Onsager's bound for 53 ions in a round harmonic trap

53 classical point ions move in three dimensions: 8 of kind A (charge q = 1, stiffness s = 1), 15 of kind B (charge q = 3, stiffness s = 2) and 30 of kind C (charge q = 3, stiffness s = 4). A pair at distance r has the energy qq′/r, and the trap gives each particle qsρ²/2, where ρ is its distance from the centre. Enclose the lowest energy E₀.

Bounds are rounded outwards (lower ones down, upper ones up). Percentage gaps come from the printed bounds.

Onsager's idea is to smear each charge over a ball of radius a. By Newton's theorem that can only lower the repulsions, and it adds the self-energy 3q²/(5a). The result is a charged fluid, whose energy is convex in its density, so it can't lie below the fluid's equilibrium.

The fluid. A layer that encloses the charge y balances at ρ³ = y/s, and adds (3/2)(sy²)^(1/3) per unit charge, whose integral is 0.9(sy⁵)^(1/3). Stiffer kinds lie inside, with empty gaps between them.
kind | y | ρ | energy
C | 0 to 90 | 0 to 2.823 | 2582.3
B | 90 to 135 | 3.557 to 4.072 | 1978.9
A | 135 to 143 | 5.13 to 5.229 | 322.0
The total is 4883.2.

Smearing also raises a particle's trap energy by (3/10)qsa². The two costs are least at a³ = q/s, when the ball has the fluid's density, and then total 0.9q²/a. The table uses the unrounded a.
kind | a | cost each | cost in all
A | 1 | 0.9 | 7.2
B | 1.1447 | 7.076 | 106.1
C | 0.9086 | 8.9152 | 267.5
Subtracting 380.8 gives E₀ ≥ 4502.4.

The best of 300 numerical descents gives 4502.4 ≤ E₀ ≤ 4541.8. Its particles lie at these ρ:
kind | fluid | crystal | 2a | median distance to the nearest particle of any kind
A | 5.13–5.23 | 8 at 5.02–5.04 | 2.00 | 2.77
B | 3.56–4.07 | 15 at 3.73–3.76 | 2.29 | 1.99
C | 0.00–2.82 | 4 at 0.91–0.94, 26 at 2.05–2.38 | 1.82 | 1.48

Overlapping balls account for 1.6% of the gap (uncertified, from unrounded values): 18 BC pairs within 2.05, the closest at 1.93 (under 0.1%) and 97 CC pairs within 1.82, the closest at 1.46 (1.6%). The rest is the smeared crystal's energy above the fluid's. Relative to the correlation energy, 341.4, by which the crystal undercuts the 4883.2 of the fluid, the gap is 12%. Other shapes, each at its best size, do no better:
smearing | lower bound | gap
hollow spheres | 4483.3 | 17%
Gaussian clouds | 4489.4 | 15%
balls of one radius, 0.966 | 4498.4 | 13%

By the virial theorem the trap holds a third of E₀, so in any ground state its energy is between 1500.8 and 1514.0.